Density-matrix bounds for AlH₃⁻ along its umbrella motion at Al, (7e, 7o)

The model geometry is C3v, with these bond lengths in Å: each Al–H 1.65. Angle: H1–Al–H2 111°. The three bonds of Al make equal angles θ with a plane through it, and are tilted rigidly, at fixed azimuths, to θ = 0°, 10°, 15°, 20°, 25°, 30° and 40°. At each point H is the Coulomb Hamiltonian of 7 electrons in the 7 natural orbitals of a ²A′ CASSCF/cc-pVDZ solution, with 5 inner orbitals (4 a′, 1 a″) kept full. This finite model is defined by its integrals in double precision, and its lower bounds say nothing about the continuum.

Orbitals at 20° (Cs labels; main atomic weights):
1 (a′): σ(Al–H); H 1s 53%, Al 3s 44%
2 (a′): σ(Al–H1); H1 1s 43%, Al 3p 35%
3 (a″): σ(Al–H2, Al–H3); H2/H3 1s 64%, Al 3p 35%
4 (a′): on Al; Al 3p 75%, Al 3s 17%
5 (a′): σ*(Al–H); H 1s 41%, Al 3s 36%
6 (a′): σ*(Al–H1); Al 3p 56%, H1 1s 22%, non-valence 10%
7 (a″): σ*(Al–H2, Al–H3); Al 3p 56%, H2/H3 1s 34%, non-valence 10%

E(θ) is H's lowest doublet eigenvalue, in millihartree (mEh) from −243.620 hartree. The correlation energy will mean its depth below Φ, the high-spin determinant of these orbitals with most weight in that state. How do the lower bounds hold up along this path, and what do they prove about its shape?

Energy bounds are rounded outwards (lower ones down, upper ones up). The gaps and percentages that follow come from the printed numbers.

⟨H⟩ is linear in the one- and two-electron density matrices (the moments), so its minimum under conditions that every state obeys is a lower bound, here certified in interval arithmetic. The minimizing moments are called the optimum. With annihilators a, occupations n = a†a and their total N, ⟨B†B⟩ ≥ 0 for any linear combination B of monomials aa (D), a†a† (Q) or a†a (G). For aaa (T1) or a†aa (T2), the three-electron terms cancel in ⟨B†B + BB†⟩ ≥ 0. With S_z = S = 1/2, the sum rules are ⟨X(N↑ − 4)⟩ = ⟨X(N↓ − 3)⟩ = ⟨XS₊⟩ = 0 for X = 1 or a†a.

Full CI gives the trial state Ψ (²A′), which is numerically exact, so the gaps below are the lower bounds' own slack.
θ | natural occupations | weight of Φ | correlation energy | E ≤
0° | 1.98 1.97 1.97 1.00 0.04 0.02 0.02 | 0.96 | 45.8 | −31.612
10° | 1.98 1.97 1.97 1.00 0.04 0.02 0.02 | 0.96 | 42.9 | −37.747
15° | 1.98 1.97 1.97 1.00 0.03 0.02 0.02 | 0.97 | 41.6 | −40.857
20° | 1.98 1.97 1.97 1.00 0.03 0.02 0.02 | 0.97 | 41.1 | −41.114
25° | 1.98 1.97 1.97 1.00 0.02 0.02 0.02 | 0.97 | 41.4 | −37.510
30° | 1.98 1.97 1.97 1.00 0.02 0.02 0.02 | 0.96 | 42.6 | −29.452
40° | 1.98 1.97 1.97 1.01 0.03 0.03 0.02 | 0.95 | 48.0 | 1.450

Lower bounds, with each gap as a share of the correlation energy:
θ | DQ | DQG | DQG+T1 | DQG+T1+T2
0° | −58.2 (58%) | −34.39 (6.1%) | −32.004 (0.86%) | −31.631 (0.041%)
10° | −63.3 (60%) | −40.58 (6.6%) | −38.163 (0.97%) | −37.764 (0.040%)
15° | −66.6 (62%) | −43.62 (6.6%) | −41.257 (0.96%) | −40.872 (0.036%)
20° | −67.3 (64%) | −43.80 (6.5%) | −41.482 (0.90%) | −41.128 (0.034%)
25° | −63.7 (63%) | −40.11 (6.3%) | −37.849 (0.82%) | −37.523 (0.031%)
30° | −55.2 (60%) | −31.96 (5.9%) | −29.776 (0.76%) | −29.465 (0.031%)
40° | −28.8 (63%) | −0.93 (5.0%) | 1.068 (0.80%) | 1.429 (0.044%)
mean seconds | 0.4 | 0.6 | 1.1 | 8.1

Next is the DQG optimum, uncertified. An eigenvalue is the least value of a condition's mean square over B with coefficients of norm 1 (– if above −10⁻⁵).
θ | DQG gap | largest difference from Ψ's occupations | T1 eigenvalue | T2 eigenvalue | gap closed by T1
0° | 2.778 | 0.0026 | −0.0059 | −0.0090 | 86%
10° | 2.833 | 0.0039 | −0.0051 | −0.0080 | 85%
15° | 2.763 | 0.0039 | −0.0043 | −0.0073 | 86%
20° | 2.686 | 0.0035 | −0.0037 | −0.0064 | 86%
25° | 2.60 | 0.0028 | −0.0034 | −0.0054 | 87%
30° | 2.508 | 0.0024 | −0.0036 | −0.0055 | 87%
40° | 2.38 | 0.0028 | −0.0040 | −0.0060 | 84%

At 10°, where the DQG gap is largest in mEh, Ψ has the leading weights |2221000⟩ 0.963, |1121110⟩ 0.0044, |1211101⟩ 0.0044 (digits are occupations of that point's natural orbitals, in order). The DQG optimum violates T1, for example on orbitals 1 [σ(Al–H)], 3 [σ(Al–H2, Al–H3)], 5 [σ*(Al–H)], 6 [σ*(Al–H1)] and 7 [σ*(Al–H2, Al–H3)]. Take B₁ = a₇↑a₆↑a₃↓ and B₂ = a₆↑a₅↑a₁↓ (braces are anticommutators).
rounded mean of | Ψ | DQG
{B₁†, B₁} = n₃↓n₆↑n₇↑ + (1−n₃↓)(1−n₆↑)(1−n₇↑) = 1 − n₃↓ − n₆↑ − n₇↑ + n₃↓n₆↑ + n₃↓n₇↑ + n₆↑n₇↑ | 0.0065 | 0.0076
{B₂†, B₂} = n₁↓n₅↑n₆↑ + (1−n₁↓)(1−n₅↑)(1−n₆↑) | 0.0025 | 0.0002
{B₁†, B₂} = −[n₆↑ + (1−n₆↑)]a†₃↓a†₇↑a₅↑a₁↓ = −a†₃↓a†₇↑a₅↑a₁↓ | 0.0037 | 0.0035
In the last column the cross term's size exceeds the Cauchy–Schwarz limit √(0.0076×0.0002) = 0.0012. For B = B₁ − 2B₂, ⟨B†B + BB†⟩ = 0.0076 + 4×0.0002 − 4×0.0035 = −0.0056, against 0.0017 in Ψ. Alone, this 2×2 block gains next to nothing.

That optimum also violates T2, for example on orbitals 5 [σ*(Al–H)], 6 [σ*(Al–H1)] and 7 [σ*(Al–H2, Al–H3)]. Take B₁ = a†₆↑a₇↓a₅↓ and B₂ = a†₇↑a₆↓a₅↓.
rounded mean of | Ψ | DQG
{B₁†, B₁} = n₅↓(1−n₆↑)n₇↓ + (1−n₅↓)n₆↑(1−n₇↓) = n₆↑ − n₅↓n₆↑ + n₅↓n₇↓ − n₆↑n₇↓ | 0.0042 | 0.0011
{B₂†, B₂} = n₅↓n₆↓(1−n₇↑) + (1−n₅↓)(1−n₆↓)n₇↑ | 0.0042 | 0.0011
{B₁†, B₂} = −[n₅↓ + (1−n₅↓)]a†₇↑a†₇↓a₆↓a₆↑ = −a†₇↑a†₇↓a₆↓a₆↑ | −0.0016 | −0.0019
In the last column the cross term's size exceeds the Cauchy–Schwarz limit √(0.0011×0.0011) = 0.0011. For B = B₁ + B₂, ⟨B†B + BB†⟩ = 0.0011 + 0.0011 − 2×0.0019 = −0.0016, against 0.0052 in Ψ. Alone, this 2×2 block gains next to nothing.

At 20°, Ψ has the leading weights |2221000⟩ 0.967, |1121110⟩ 0.0038, |1211101⟩ 0.0038. The DQG optimum violates T1, for example on orbitals 1 [σ(Al–H)], 4 [on Al] and 6 [σ*(Al–H1)]. Take B₁ = a₆↓a₄↓a₁↑ and B₂ = a₆↓a₄↓a₄↑.
rounded mean of | Ψ | DQG
{B₁†, B₁} = n₁↑n₄↓n₆↓ + (1−n₁↑)(1−n₄↓)(1−n₆↓) = 1 − n₁↑ − n₄↓ − n₆↓ + n₁↑n₄↓ + n₁↑n₆↓ + n₄↓n₆↓ | 0.0051 | 0.0033
{B₂†, B₂} = n₄↑n₄↓n₆↓ + (1−n₄↑)(1−n₄↓)(1−n₆↓) | 0.0012 | 0.0003
{B₁†, B₂} = [n₄↓n₆↓ − (1−n₄↓)(1−n₆↓)]a†₁↑a₄↑ = −(1 − n₄↓ − n₆↓)a†₁↑a₄↑ | −0.0022 | −0.0025
In the last column the cross term's size exceeds the Cauchy–Schwarz limit √(0.0033×0.0003) = 0.0010. For B = B₁ + B₂, ⟨B†B + BB†⟩ = 0.0033 + 0.0003 − 2×0.0025 = −0.0014, against 0.0019 in Ψ. Alone, this 2×2 block gains next to nothing.

That optimum also violates T2, for example on orbitals 1 [σ(Al–H)], 2 [σ(Al–H1)] and 3 [σ(Al–H2, Al–H3)]. Take B₁ = a†₂↑a₂↓a₁↓ and B₂ = a†₃↑a₃↓a₂↓.
rounded mean of | Ψ | DQG
{B₁†, B₁} = n₁↓(1−n₂↑)n₂↓ + (1−n₁↓)n₂↑(1−n₂↓) = n₂↑ − n₁↓n₂↑ + n₁↓n₂↓ − n₂↑n₂↓ | 0.0024 | 0.0019
{B₂†, B₂} = n₂↓(1−n₃↑)n₃↓ + (1−n₂↓)n₃↑(1−n₃↓) | 0.0028 | 0.0016
{B₁†, B₂} = −[n₂↓ + (1−n₂↓)]a†₁↓a†₃↑a₃↓a₂↑ = −a†₁↓a†₃↑a₃↓a₂↑ | −0.0024 | −0.0022
In the last column the cross term's size exceeds the Cauchy–Schwarz limit √(0.0019×0.0016) = 0.0017. For B = B₁ + B₂, ⟨B†B + BB†⟩ = 0.0019 + 0.0016 − 2×0.0022 = −0.0009, against 0.0004 in Ψ. Alone, this 2×2 block gains next to nothing.

At 40°, Ψ has the leading weights |2221000⟩ 0.955, |2021200⟩ 0.0058, |2201020⟩ 0.0058. The DQG optimum violates T1, for example on orbitals 1 [σ(Al–H)], 2 [σ(Al–H1)], 5 [σ*(Al–H1)], 6 [σ*(Al–H2, Al–H3)] and 7 [σ*(Al–H)]. Take B₁ = a₇↑a₆↑a₂↓ and B₂ = a₆↑a₅↑a₁↓.
rounded mean of | Ψ | DQG
{B₁†, B₁} = n₂↓n₆↑n₇↑ + (1−n₂↓)(1−n₆↑)(1−n₇↑) = 1 − n₂↓ − n₆↑ − n₇↑ + n₂↓n₆↑ + n₂↓n₇↑ + n₆↑n₇↑ | 0.0103 | 0.0124
{B₂†, B₂} = n₁↓n₅↑n₆↑ + (1−n₁↓)(1−n₅↑)(1−n₆↑) | 0.0034 | 0.0010
{B₁†, B₂} = −[n₆↑ + (1−n₆↑)]a†₂↓a†₇↑a₅↑a₁↓ = −a†₂↓a†₇↑a₅↑a₁↓ | −0.0045 | −0.0053
In the last column the cross term's size exceeds the Cauchy–Schwarz limit √(0.0124×0.0010) = 0.0035. For B = B₁ + 2B₂, ⟨B†B + BB†⟩ = 0.0124 + 4×0.0010 − 4×0.0053 = −0.0048, against 0.0059 in Ψ. Alone, this 2×2 block gains next to nothing.

One point's lower bound and another's upper bound enclose E(0°) − E(20°), which the trial energies put at 9.502.
conditions | at least | at most | width over that
DQG | −34.39 − (−41.114) = 6.724 | −31.612 − (−43.80) = 12.188 | 58%
DQG+T1 | −32.004 − (−41.114) = 9.11 | −31.612 − (−41.482) = 9.87 | 8.0%
DQG+T1+T2 | −31.631 − (−41.114) = 9.483 | −31.612 − (−41.128) = 9.516 | 0.35%
DQG+T1+T2 proves that 20° is the lowest of these points in this orbital space, whereas DQG+T1 cannot rule out 15°.